Moment hierarchy for the spin-3/2 Heisenberg model on a bond-depleted honeycomb lattice, J = (0.8, 1, 0.5, 0.5)

Spins 3/2 sit on an infinite honeycomb lattice with 1/12 of its bonds removed. Its 2D cell has eight sites (A1, A2, B1 to B4, C1, C2), and C1(0,1) is C1 shifted by (0,1) cells. Each cell's eleven bonds form four symmetry classes:
class 1, J₁ = 0.8: A1–A2 (making dimers)
class 2, J₂ = 1: B1–B2, B3–B4 (making dimers)
class 3, J₃ = 0.5: B1–C1(0,1), B2–C2, B3–C1, B4–C2 (making three-site paths)
class 4, J₄ = 0.5: A1–B1, A1–B3, A2–B2(−1,0), A2–B4(−1,1) (making three-site paths)
H = Σ J Sᵢ·Sⱼ counts each bond once, with ħ = 1. Bound the ground-state energy per site, e.

Bounds and proved ranges are rounded outwards (lower ends down, upper ends up), and a tiny safety margin can shift even round values. Gaps and percentages come from the printed numbers.

Let c₁, c₂, c₃, c₄ be the means of ⟨S·S⟩ over each class. Then e = 0.1 c₁ + 0.25 c₂ + 0.25 c₃ + 0.25 c₄. Squares give a first bound. Their four-spin terms cancel by S×S = iS, and an unbonded pair is given its extreme S·S.
Let S be A1's spin, and L₁ the spin of A2 and L₄ the sum over B1, B3. For U = −3.7 S − 1.5 L₁ − 0.7 L₄ + iS×(L₁ + 0.5 L₄) and V = 5.5 + S·(L₁ + 0.5 L₄),
  0 ≤ U†·U + V² = 81.5875 + 25.5 S·L₁ + 13.43 S·L₄ + 6L₁² + 5.85 L₁·L₄ + 1.4275 L₄².
On average S·L₁ = c₁, S·L₄ = 2c₄, L₁² = 3.75, L₁·L₄ ≤ 4.5 and L₄² ≤ 12, so 25.5 c₁ + 26.86 c₄ ≥ −147.5425.
Let S be B1's spin, and L₂ the spin of B2, L₃ the spin of C1(0,1) and L₄ the spin of A1. For U = −4.8 S − 1.5 L₂ − 1.5 L₃ − 0.8 L₄ + iS×(L₂ + L₃ + 0.6 L₄) and V = 7.1 + S·(L₂ + L₃ + 0.6 L₄),
  0 ≤ U†·U + V² = 136.81 + 34.2 S·L₂ + 34.2 S·L₃ + 20.64 S·L₄ + 6L₂² + 12L₂·L₃ + 6.9 L₂·L₄ + 6L₃² + 6.9 L₃·L₄ + 1.99 L₄².
On average S·L₂ = c₂, S·L₃ = c₃, S·L₄ = c₄, L₂² = 3.75, L₂·L₃ ≤ 2.25, L₂·L₄ ≤ 2.25, L₃² = 3.75, L₃·L₄ ≤ 2.25 and L₄² = 3.75, so 34.2 c₂ + 34.2 c₃ + 20.64 c₄ ≥ −247.3225.
Multiplying by 0.00369 and 0.00731 and adding gives e ≥ −2.35236 + R, with the remainder R = 0.00591 c₁ − 0.000002 c₂ − 0.000002 c₃ + 0.000009 c₄ (rounded away from zero). Since c₁ ≥ −15/4, c₂ ≤ 9/4, c₃ ≤ 9/4 and c₄ ≥ −15/4, R ≥ −0.02221. So e ≥ −2.3746.

Any state bounds e from above. These repeat a unit along the given cell vectors, perhaps with commuting or disjoint gates on top, so that interval arithmetic can evaluate them on the infinite lattice.
optimized unit | repeated by | e ≤
eight unentangled spins | (1,0) (0,1) | −1.9125 + 10⁻⁶
eight spins with 11 commuting gates exp(−iθSᶻSᶻ), one a bond, in local axes | (1,0) (0,1) | −2.1680
one 8-site cluster | (1,0) (0,1) | −2.1651
two 8-site clusters joined by four 2-site gates | (1,0) (1,−2) | −2.2043

The matrix ⟨P†Q⟩ over any list of operators is positive semidefinite in every state. A ground state averaged over symmetries keeps its energy, so entries can be equated under translations and 4 point operations, and many vanish or coincide by spin symmetries and time reversal. Optimizing over the remaining entries, or moments, is a semidefinite program, whose dual certificate is verified in interval arithmetic. Lists are centred on A1, B1 and C1, with 1 included, and reach is the sum of an operator's sites' distances from the centre, in bonds. For example, with A1, A2, B1 as sites 0 to 2, the matrix's real part, summed over components, includes
P \ Q | S₀ | S₁ | S₂ | iS₀×S₁ | iS₀×S₂
S₀ | 15/4 | c₁ | c₄ | −c₁ | −c₄
S₁ | c₁ | 15/4 | ⟨S₁·S₂⟩ | c₁ | 0
S₂ | c₄ | ⟨S₁·S₂⟩ | 15/4 | 0 | c₄
iS₀×S₁ | −c₁ | c₁ | 0 | 225/16 − c₁ − ⟨(S₀·S₁)²⟩ | (15/4)⟨S₁·S₂⟩ − Re⟨(S₀·S₁)(S₀·S₂)⟩
iS₀×S₂ | −c₄ | 0 | c₄ | (15/4)⟨S₁·S₂⟩ − Re⟨(S₀·S₁)(S₀·S₂)⟩ | 225/16 − c₄ − ⟨(S₀·S₂)²⟩

rung | operators added (how many at each centre) | moments | e ≥ | relative gap to −2.2043 | uncertified c₁, c₂, c₃, c₄ | seconds
1 | Sᵢ to reach 1 (4+4+3) | 10 | −3.1876 | 45% | −3.75, −3.75, −3.75, −3.75 | <0.1
2 | Sᵢ to reach 4 (30+27+23) | 121 | −3.1876 | 45% | −3.75, −3.75, −3.75, −3.75 | <0.1
3 | Sᵢ·Sⱼ on bonds to reach 5 (19+17+14) | 212 | −3.1876 | 45% | −3.75, −3.75, −3.75, −3.75 | <0.1
4 | Sᵢ×Sⱼ on bonds to reach 5 (19+17+14) | 374 | −2.2908 | 3.9% | −2.91, −2.93, −2.67, −2.40 | 0.2
5 | rank-2 SᵢSⱼ on bonds to reach 5 (19+17+14) | 374 | −2.2908 | 3.9% | −2.91, −2.93, −2.67, −2.40 | 0.2
6 | products of spins two steps apart to reach 2 (27+24+15) | 745 | −2.2710 | 3.0% | −2.90, −2.88, −2.66, −2.38 | 0.5
7 | three-spin products to reach 3 (36+32+20) | 1303 | −2.2638 | 2.7% | −2.89, −2.88, −2.65, −2.36 | 1
8 | Sᵢ to reach 7 (85+79+71); Sᵢ·Sⱼ on bonds to reach 7 (33+28+25); Sᵢ×Sⱼ on bonds to reach 9 (51+47+39); rank-2 SᵢSⱼ on bonds to reach 7 (33+28+25); products of spins two steps apart to reach 4 (69+63+48); three-spin products to reach 5 (48+40+28) | 4468 | −2.2527 | 2.2% | −2.88, −2.88, −2.63, −2.35 | 34
Rank 2 is the symmetric traceless part of the tensor product, and pairs two steps apart get all three products. Three-spin products live on connected triples, as Sᵢ(Sⱼ·Sₖ) and Sᵢ·(Sⱼ×Sₖ). The levels of a two-arm star require 2c₄ ≥ −6, but rungs 1, 2 and 3 have −7.50, −7.50 and −7.50. Rung 4 has −4.80.

Starting from rung 7's −2.2638, each group of operators is either dropped or extended by one shell, and the extensions' gains were used to choose rung 8:
operators | e ≥ if dropped | next reach (how many) | moments | e ≥ if extended
Sᵢ | −2.2944 | 5 (44+42+36) | 1625 | −2.2597
Sᵢ·Sⱼ on bonds | −2.2683 | 7 (33+28+25) | 1464 | −2.2638
Sᵢ×Sⱼ on bonds | −2.2925 | 7 (33+28+25) | 1625 | −2.2589
rank-2 SᵢSⱼ on bonds | −2.2638 | 7 (33+28+25) | 1786 | −2.2638
products of spins two steps apart | −2.2697 | 4 (69+63+48) | 1908 | −2.2618
three-spin products | −2.2710 | 5 (48+40+28) | 1650 | −2.2626
Dropping Sᵢ costs most, 0.0306 or 51% of that rung's gap. Of the extensions that were run, that of Sᵢ×Sⱼ on bonds gains most, 0.0049 or 8.2% of that rung's gap.

Rung 8 raises the −2.3746 worked out above to −2.2527, with a separate certificate that isn't printed. So −2.2527 ≤ e ≤ −2.2043, which is 0.2918 to 0.3402 below the unentangled state's −1.9125. Quantum Monte Carlo on 800 sites at temperature 1/20 gives an uncertified −2.2338 ± 0.0005, 39% of the way from the lower bound to the upper. Minimizing and maximizing a mean under rung 7 and e ≤ −2.2043 bounds it too.
symmetry-averaged mean | rung 8, uncertified | best trial state | proved range
c₁ | −2.877 | −2.858 | −3.407 to −1.935
c₂ | −2.885 | −2.879 | −3.262 to −2.322
c₃ | −2.627 | −2.584 | not run
c₄ | −2.348 | −2.211 | −2.753 to −1.748
S·S on A1–B2 (2 steps) | 1.946 | not run | 1.303 to 2.212
S·S on A1–C1 (2 steps) | 1.983 | not run | 1.286 to 2.240
S·S on A1–C2 (3 steps) | −2.096 | not run | −2.851 to −0.918
S·S on A1–C2(−1,0) (3 steps) | −1.937 | not run | not run
S·S on A1–B2(0,−1) (4 steps) | 1.721 | not run | not run

At other values of J₄, rung 7 and a state with commuting gates, its repeating unit and angles chosen afresh for each row, give these bounds, beside the rung's uncertified means:
J₄ | e ≥ | e ≤ | relative gap | c₁ | c₂ | c₃ | c₄ | S·S on A1–B2
−0.1 | −1.8608 | −1.7400 | 6.9% | −3.57 | −3.09 | −2.69 | 1.17 | −1.18
0.1 | −1.8632 | −1.7422 | 6.9% | −3.55 | −3.09 | −2.69 | −1.29 | 1.20
0.3 | −2.0401 | −1.9433 | 5.0% | −3.16 | −2.98 | −2.67 | −2.08 | 1.81
0.7 | −2.5089 | −2.4074 | 4.2% | −2.69 | −2.80 | −2.63 | −2.52 | 2.01
0.9 | −2.7666 | −2.6564 | 4.1% | −2.52 | −2.73 | −2.60 | −2.62 | 2.02
1.3 | −3.3052 | −3.1719 | 4.2% | −2.26 | −2.61 | −2.56 | −2.75 | 1.99